Density-matrix conditions for uracil in the Pariser–Parr–Pople model

The molecule is C₄H₄N₂O₂, with the SMILES O=C1C=CNC(=O)N1. Its eight heavy atoms, numbered in that order, have one π orbital each, and the eight bonds are 1–2–…–7, 2–8 and 6–8. The Hamiltonian is H = −t Σ hᵢⱼ + Σ εᵢnᵢ + U Σ nᵢ↑nᵢ↓ + Σ Vᵢⱼ(nᵢ − zᵢ)(nⱼ − zⱼ), where hᵢⱼ = Σσ (c†ᵢσ cⱼσ + h.c.) hops along a bond. Here t = 2.4 eV and U = 11.26 eV. The site energy εᵢ is −4 eV on oxygens 1 and 7, −10 eV on nitrogens 5 and 8, and 0 elsewhere. The core charge zᵢ is 2 on atoms 5 and 8, and 1 elsewhere. The geometry is idealized as flat, with bonds of 1.4 Å, regular rings and radial bonds from the rings. The last sum has each pair of atoms once. At r Å apart, Vᵢⱼ is Ohno's form U/√(1 + (Ur/14.4)²) rounded to 0.01 eV, which at the shortest distances gives 7.59 eV at 1.40 Å, 5.25 eV at 2.425 Å and 4.68 eV at 2.80 Å.

We bound E₀, the lowest energy of this finite lattice model with 10 π electrons and any spin, by minimizing ⟨H⟩ under conditions that every two-electron density matrix obeys. The dual solutions are verified in interval arithmetic.

Bounds are rounded outwards (lower ones down, upper ones up). Gaps, gains and their percentages come from the printed numbers.

The Hückel levels are −11.623, −10.569, −5.287, −4.781, −2.578, 1.059, 1.867 and 3.911 eV, so 10 free electrons close a shell below a gap of 3.637 eV. The best determinant found gives E₀ ≤ −43.0957 eV and a Lanczos vector of spin 0 over 3136 determinants gives E₀ ≤ −43.7830 eV, a correlation energy of 0.6873 eV.

Averaged over spin rotations, the one- and two-electron density matrices have 1108 distinct entries, which fix ⟨H⟩ and are tied by ⟨Σnᵢ⟩ = 10 and ⟨c†c(Σnᵢ − 10)⟩ = 0. Condition D asks for ⟨A†A⟩ ≥ 0 for every combination A of products cc, which gives blocks of 36 singlet and 28 triplet pairs. Alone, it lets all 45 electron pairs take the ground state of two electrons with the one-body terms divided by 9, after the products of charges are expanded. That energy is at least −8.1480 eV for a singlet and −8.1429 eV for a triplet, so E₀ ≥ 236.37 + 45×(−8.1480) = −130.2900 eV. This puts 5.19 electrons in one orbital.

Q does the same for c†c†, and G for c†c less a constant, with 64 charge and 64 spin operators. T1 and T2 ask for ⟨A†A + AA†⟩ ≥ 0 with A made of ccc or of c†cc, in which three-electron terms cancel. Here their terms lie on at most two atoms or on one of the 10 connected triples.

conditions | largest block | seconds | E₀ ≥ | gap/correlation energy
DQ | 36 | 1.6 | −49.731 | 865%
DG | 64 | 3.3 | −44.155 | 54%
DQG | 64 | 4.1 | −43.9125 | 19%
DQG + T1 | 76 | 4.9 | −43.8982 | 17%
DQG + T2 terms within a bond | 64 | 4.0 | −43.9125 | 19%
DQG + T2 terms on any two atoms | 176 | 6.7 | −43.8886 | 15%
DQG + T1 + T2 | 236 | 14 | −43.8509 | 9.9%

The optima found violate the missing conditions by these lowest eigenvalues, for A with a unit vector of coefficients over distinct products of spin orbitals.

optimum | Q (singlet, triplet) | G (charge, spin) | T1 (spin ½, 3/2) | T2 (spin ½, 3/2)
D | −3.8, −3.8 | −19, −21 | −3.8, −1.5 | −17, −17
DQ | imposed | −1.8, −1.5 | −0.46, −0.31 | −1.7, −1.2
DG | −0.044, −0.012 | imposed | −0.022, ≥ 0 | −0.038, −0.014
DQG | imposed | imposed | −0.0028, ≥ 0 | −0.0047, −0.0028
DQG + T1 | imposed | imposed | imposed | −0.0032, −0.0024

A most violated T2 operator at the DQG optimum has 11%, 69% and 20% of its weight on one, two and three atoms. Of the 0.0616 eV that T1 and T2 gain together, T1 alone brings 23% and T2 within bonds 0%. Taking one block out of DQG lowers its unrounded bound (in eV) by 4.840 for G's charge block, 0.157 for Q's singlets, 0.154 for G's spin block, 0.033 for Q's triplets and 0.022 for D's singlets, and by under 0.001 for D's triplets. Some of the uncertified optimal moments compare with the trial state's as follows.

moment | DQ | DQG | all five | trial state
⟨n₁⟩ | 1.457 | 1.557 | 1.558 | 1.562
⟨n₂⟩ | 1.262 | 0.826 | 0.821 | 0.814
⟨n₃⟩ | 1.073 | 1.035 | 1.031 | 1.031
⟨n₄⟩ | 1.083 | 1.043 | 1.044 | 1.040
⟨n₅⟩ | 1.211 | 1.520 | 1.525 | 1.532
⟨n₁↑n₁↓⟩ | 0.457 | 0.574 | 0.576 | 0.581
⟨n₂↑n₂↓⟩ | 0.275 | 0.143 | 0.146 | 0.145
⟨n₃↑n₃↓⟩ | 0.082 | 0.203 | 0.207 | 0.210
⟨n₄↑n₄↓⟩ | 0.086 | 0.216 | 0.220 | 0.220
⟨n₅↑n₅↓⟩ | 0.212 | 0.551 | 0.559 | 0.568
⟨h₁₂⟩ | 0.700 | 1.347 | 1.350 | 1.359
⟨h₂₃⟩ | 0.354 | 0.844 | 0.844 | 0.834
⟨h₂₈⟩ | 0.455 | 0.982 | 0.987 | 0.987
⟨h₃₄⟩ | 0.170 | 1.535 | 1.545 | 1.560
⟨h₄₅⟩ | 0.213 | 0.949 | 0.945 | 0.941
⟨S₁·S₂⟩ | −0.009 | −0.207 | −0.206 | −0.206
⟨S₂·S₃⟩ | −0.029 | −0.099 | −0.088 | −0.083
⟨S₂·S₈⟩ | −0.021 | −0.116 | −0.110 | −0.106
⟨S₃·S₄⟩ | −0.017 | −0.331 | −0.331 | −0.330
natural occupation 4 | 1.110 | 1.966 | 1.970 | 1.975
natural occupation 5 | 1.056 | 1.932 | 1.933 | 1.940
natural occupation 6 | 0.991 | 0.076 | 0.074 | 0.063
natural occupation 7 | 0.960 | 0.044 | 0.042 | 0.035

As the electron number N varies, the first three rungs give these lower bounds.

N | best determinant | trial spin | E₀ ≤ | DQ | DG | DQG | last gap/correlation energy
8 | −39.125 | 1 | −39.837 | −59.951 | −40.400 | −40.274 | 61%
9 | −43.506 | 1/2 | −44.336 | −57.095 | −45.301 | −44.779 | 53%
10 | −43.0957 | 0 | −43.7830 | −49.731 | −44.155 | −43.9125 | 19%
11 | −34.498 | 1/2 | −34.947 | −38.067 | −35.625 | −35.134 | 42%
12 | −19.348 | 0 | −19.780 | −21.661 | −20.480 | −19.916 | 31%